Three-index conditions on a few orbitals: doublet RuO⁺ at 2.3 Å, (11e, 9o)

The bond is stretched from 1.61 to 2.3 Å. H is the Coulomb Hamiltonian of 11 electrons in the 9 natural orbitals of a ²B₂ CASSCF/def2-SVP (core potential on Ru) solution, with 6 inner orbitals (4 a₁, 1 b₁, 1 b₂) kept full. This finite model is defined by its integrals in double precision, and its lower bounds say nothing about the continuum.

Orbitals (C2v labels; main atomic weights; outer means beyond the valence shells):
1 (a₁): σ on O; O 2p 80%, O 2s 15%
2 (b₂): Ru 4dπ
3 (a₂): Ru 4dδ
4 (b₁): π; Ru 4d 72%, O 2p 28%
5 (a₁), 6 (a₁): Ru 4d
7 (b₂): O 2pπ
8 (b₁): π*; O 2p 72%, Ru 4d 28%
9 (a₁): outer σ

The determinant Φ with occupations |222210020⟩ and unpaired spins up lies at −168.3891 hartree. E is H's lowest doublet eigenvalue, in millihartree (mEh) from there, and −E will be called the correlation energy. On which orbitals must T1 and T2′ be imposed to mend the DQG lower bound?

Energy bounds are rounded outwards (lower ones down, upper ones up). The gaps and percentages that follow come from the printed numbers.

⟨H⟩ is linear in the one- and two-electron density matrices (the moments), so its minimum under conditions that every state obeys is a lower bound, here certified in interval arithmetic. The minimizing moments are called the optimum. With annihilators a, occupations n = a†a and their total N, ⟨B†B⟩ ≥ 0 for any linear combination B of monomials aa (D), a†a† (Q) or a†a (G). For aaa (T1) or a†aa (T2), the three-electron terms cancel in ⟨B†B + BB†⟩ ≥ 0. T2′ is ⟨B†B + CC†⟩ ≥ 0, where C is of type a†aa and B adds single annihilators to it. The moments are averaged over the doublet (Ψ's below, too), and obey the sum rules ⟨S²⟩ = 3/4 and ⟨X(N − 11)⟩ = 0 for X = 1 or a†a.

Full CI (1,512 ²B₂ functions) gives a state Ψ with the leading weights |222111110⟩ 0.337, |222211100⟩ 0.279, |211221110⟩ 0.180, |222011120⟩ 0.125, |211121120⟩ 0.037, |221221010⟩ 0.019 and occupations 1.980, 1.769, 1.756, 1.359, 1.244, 1.002, 0.987, 0.885, 0.018. By symmetry Φ has no weight in it, so the correlation energy here includes a change of configuration. Another doublet lies at most about 0.72 mEh higher, so an optimum may resemble a mixture of states more than Ψ. Ψ proves E ≤ −214.80 and is numerically exact, so a lower bound's gap to that is its own slack. DQG gives E ≥ −262.1 in 0.3 s, a gap of 47.3 mEh, or 22% of the correlation energy.

Restricted to k orbitals, T1 and T2′ are matrices with one row for each operator, or k(2k² − k + 1) spin-adapted rows. The DQG optimum, with (uncertified) occupations 1.964, 1.470, 1.441, 1.530, 1.379, 1.250, 1.010, 0.924, 0.032, violates them by over 10⁻⁵ on 11 of the 36 pairs, 52 of the 84 triples and 107 of the 126 quadruples of orbitals. An eigenvalue is the least value of a condition's mean square over B with coefficients of norm 1. Each line below adds the conditions on one of the most violated sets to DQG, or on all sets of a size at once, as separate matrices.
orbitals | rows | lowest eigenvalue | E ≥ | DQG gap closed
{4,8} | 14 | −0.0099 | −262.1 | 0%
{2,7} | 14 | −0.0090 | −262.1 | 0%
{2,4,8} | 48 | −0.014 | −262.0 | 0.2%
{4,6,8} | 48 | −0.012 | −262.1 | 0%
{4,7,8} | 48 | −0.012 | −262.1 | 0%
{2,4,7,8} | 116 | −0.067 | −260.6 | 3.2%
{2,5,6,7} | 116 | −0.017 | −262.1 | 0%
{4,6,7,8} | 116 | −0.014 | −262.1 | 0%
{2,4,8,9} | 116 | −0.014 | −261.6 | 1.1%
all pairs | 504 | – | −261.1 | 2.1%
all triples | 4032 | – | −260.2 | 4.0%

Now grow the best of those quadruples, 2 [Ru 4dπ], 4 [π], 7 [O 2pπ] and 8 [π*], by adding each time the orbital that exposes the lowest eigenvalue. The DQG optimum violates T1 on the set. Take B₁ = a₈↑a₄↓a₄↑ and B₂ = a₈↓a₈↑a₄↑ (braces are anticommutators).
rounded mean of | Ψ | DQG
{B₁†, B₁} = n₄↑n₄↓n₈↑ + (1−n₄↑)(1−n₄↓)(1−n₈↑) = 1 − n₄↑ − n₄↓ − n₈↑ + n₄↑n₄↓ + n₄↑n₈↑ + n₄↓n₈↑ | 0.102 | 0.158
{B₂†, B₂} = n₄↑n₈↑n₈↓ + (1−n₄↑)(1−n₈↑)(1−n₈↓) | 0.020 | −0.003
{B₁†, B₂} = −[n₄↑n₈↑ − (1−n₄↑)(1−n₈↑)]a†₄↓a₈↓ = (1 − n₄↑ − n₈↑)a†₄↓a₈↓ | 0.045 | 0.035
The last column's −0.003 for B₂ is already impossible, and the cross term makes it worse. For B = B₁ − 3B₂, ⟨B†B + BB†⟩ = 0.158 − 9×0.003 − 6×0.035 = −0.079, against 0.012 in Ψ.
The DQG optimum violates T2′ on the set. Take B₁ = a†₈↓a₇↑a₂↓, B₂ = a†₈↓a₇↓a₇↑ and B₃ = a†₄↓a₇↓a₇↑.
rounded mean of | Ψ | DQG
{B₁†, B₁} = n₂↓n₇↑(1−n₈↓) + (1−n₂↓)(1−n₇↑)n₈↓ = n₈↓ + n₂↓n₇↑ − n₂↓n₈↓ − n₇↑n₈↓ | 0.375 | 0.403
{B₂†, B₂} = n₇↑n₇↓(1−n₈↓) + (1−n₇↑)(1−n₇↓)n₈↓ | 0.016 | 0.058
{B₃†, B₃} = (1−n₄↓)n₇↑n₇↓ + n₄↓(1−n₇↑)(1−n₇↓) | 0.024 | 0.050
{B₁†, B₂} = −[n₇↑(1−n₈↓) − (1−n₇↑)n₈↓]a†₂↓a₇↓ = −(n₇↑ − n₈↓)a†₂↓a₇↓ | −0.052 | −0.079
{B₁†, B₃} = [n₇↑ + (1−n₇↑)]a†₂↓a†₄↓a₈↓a₇↓ = a†₂↓a†₄↓a₈↓a₇↓ | 0.003 | 0.139
{B₂†, B₃} = −[n₇↑n₇↓ − (1−n₇↑)(1−n₇↓)]a†₄↓a₈↓ = (1 − n₇↑ − n₇↓)a†₄↓a₈↓ | −0.003 | 0.032
For B = B₁ + B₂ − 2B₃, the last column gives ⟨B†B + BB†⟩ = 0.403 + 0.058 + 4×0.050 − 2×0.079 − 4×0.139 − 4×0.032 = −0.181, against 0.383 in Ψ. With 116 rows on {2,4,7,8} (0.4 s), E ≥ −260.6: 3.2% of the DQG gap is closed.

Adding orbital 1, 3, 5, 6 or 9 would expose an eigenvalue of −0.0046, −0.00014, −0.0011, −0.015 or −0.0055, so 6 [Ru 4d] is next. With 230 rows on {2,4,6,7,8} (0.4 s), E ≥ −260.3: 3.8% of the DQG gap is closed.

Adding orbital 1, 3, 5 or 9 would expose an eigenvalue of −0.0072, −0.059, −0.048 or −0.0078, so 3 [Ru 4dδ] is next. The previous optimum violates T2′ on the enlarged set. Take B₁ = a†₃↓a₇↑a₂↓ and B₂ = a†₃↓a₇↓a₇↑.
rounded mean of | Ψ | optimum
{B₁†, B₁} = n₂↓(1−n₃↓)n₇↑ + (1−n₂↓)n₃↓(1−n₇↑) = n₃↓ − n₂↓n₃↓ + n₂↓n₇↑ − n₃↓n₇↑ | 0.0376 | 0.1533
{B₂†, B₂} = (1−n₃↓)n₇↑n₇↓ + n₃↓(1−n₇↑)(1−n₇↓) | 0.0124 | 0.0585
{B₁†, B₂} = −[(1−n₃↓)n₇↑ − n₃↓(1−n₇↑)]a†₂↓a₇↓ = (n₃↓ − n₇↑)a†₂↓a₇↓ | −0.0180 | −0.0990
In the last column the cross term's size exceeds the Cauchy–Schwarz limit √(0.1533×0.0585) = 0.0947. For B = 2B₁ + 3B₂, ⟨B†B + BB†⟩ = 4×0.1533 + 9×0.0585 − 12×0.0990 = −0.0483, against 0.0460 in Ψ. With 402 rows on {2,3,4,6,7,8} (0.7 s), E ≥ −259.6: 5.3% of the DQG gap is closed.

Adding orbital 1, 5 or 9 would expose an eigenvalue of −0.012, −0.13 or −0.0099, so 5 [Ru 4d] is next. The previous optimum violates T2′ on the enlarged set. Take B₁ = a†₃↓a₈↑a₂↑, B₂ = a†₃↓a₇↑a₄↑, B₃ = a†₆↓a₈↑a₄↑ and B₄ = a†₅↓a₈↑a₄↑.
rounded mean of | Ψ | optimum
{B₁†, B₁} = n₂↑(1−n₃↓)n₈↑ + (1−n₂↑)n₃↓(1−n₈↑) = n₃↓ − n₂↑n₃↓ + n₂↑n₈↑ − n₃↓n₈↑ | 0.0262 | 0.1350
{B₂†, B₂} = (1−n₃↓)n₄↑n₇↑ + n₃↓(1−n₄↑)(1−n₇↑) | 0.1130 | 0.0920
{B₃†, B₃} = n₄↑(1−n₆↓)n₈↑ + (1−n₄↑)n₆↓(1−n₈↑) | 0.0651 | 0.0601
{B₄†, B₄} = n₄↑(1−n₅↓)n₈↑ + (1−n₄↑)n₅↓(1−n₈↑) | 0.0349 | 0.0334
{B₁†, B₂} = [(1−n₃↓) + n₃↓]a†₂↑a†₈↑a₇↑a₄↑ = a†₂↑a†₈↑a₇↑a₄↑ | 0.0068 | 0.0676
{B₁†, B₃} = [n₈↑ + (1−n₈↑)]a†₂↑a†₆↓a₄↑a₃↓ = a†₂↑a†₆↓a₄↑a₃↓ | 0.0001 | −0.0055
{B₁†, B₄} = [n₈↑ + (1−n₈↑)]a†₂↑a†₅↓a₄↑a₃↓ = a†₂↑a†₅↓a₄↑a₃↓ | −0.0006 | 0.0031
{B₂†, B₃} = −[n₄↑ + (1−n₄↑)]a†₆↓a†₇↑a₈↑a₃↓ = −a†₆↓a†₇↑a₈↑a₃↓ | 0.0006 | 0.0117
{B₂†, B₄} = −[n₄↑ + (1−n₄↑)]a†₅↓a†₇↑a₈↑a₃↓ = −a†₅↓a†₇↑a₈↑a₃↓ | −0.0010 | −0.0291
{B₃†, B₄} = −[n₄↑n₈↑ − (1−n₄↑)(1−n₈↑)]a†₅↓a₆↓ = (1 − n₄↑ − n₈↑)a†₅↓a₆↓ | 0.0014 | 0.0305
For B = B₁ − 2B₂ + 2B₃ − 3B₄, the last column gives ⟨B†B + BB†⟩ = 0.1350 + 4×0.0920 + 4×0.0601 + 9×0.0334 − 4×0.0676 − 4×0.0055 − 6×0.0031 − 8×0.0117 − 12×0.0291 − 12×0.0305 = −0.0758, against 0.9959 in Ψ. With 644 rows on {2,3,4,5,6,7,8} (1.6 s), E ≥ −244.4: 37% of the DQG gap is closed.

Adding orbital 1 or 9 would expose an eigenvalue of −0.027 or −0.017, so 1 [σ on O] is next. The previous optimum violates T2′ on the enlarged set. For B = a†₁↓a₆↑a₁↑, {B†, B} = n₁↑(1−n₁↓)n₆↑ + (1−n₁↑)n₁↓(1−n₆↑) = n₁↓ − n₁↑n₁↓ + n₁↑n₆↑ − n₁↓n₆↑ has the mean 0.0029 in Ψ, but −0.0019 in that optimum. With 968 rows on {1,2,3,4,5,6,7,8} (2.5 s), E ≥ −239.9: 47% of the DQG gap is closed.

Orbital 9 [outer σ] comes last. The previous optimum violates T1 on the enlarged set. For B = a₉↑a₆↑a₁↑, {B†, B} = n₁↑n₆↑n₉↑ + (1−n₁↑)(1−n₆↑)(1−n₉↑) = 1 − n₁↑ − n₆↑ − n₉↑ + n₁↑n₆↑ + n₁↑n₉↑ + n₆↑n₉↑ has the mean 0.001 in Ψ, but −0.007 in that optimum.
The previous optimum violates T2′ on the enlarged set. For B = a†₉↓a₉↑a₆↑, {B†, B} = n₆↑n₉↑(1−n₉↓) + (1−n₆↑)(1−n₉↑)n₉↓ = n₉↓ + n₆↑n₉↑ − n₆↑n₉↓ − n₉↑n₉↓ has the mean 0.002 in Ψ, but −0.004 in that optimum. With 1,386 rows on {1,2,3,4,5,6,7,8,9} (4.5 s), E ≥ −227.98: 72% of the DQG gap is closed, and 13.18 mEh (6.1% of the correlation energy) is left.

So 7 of the 9 orbitals, with 46% of the rows, bring 52% of what all 9 gain.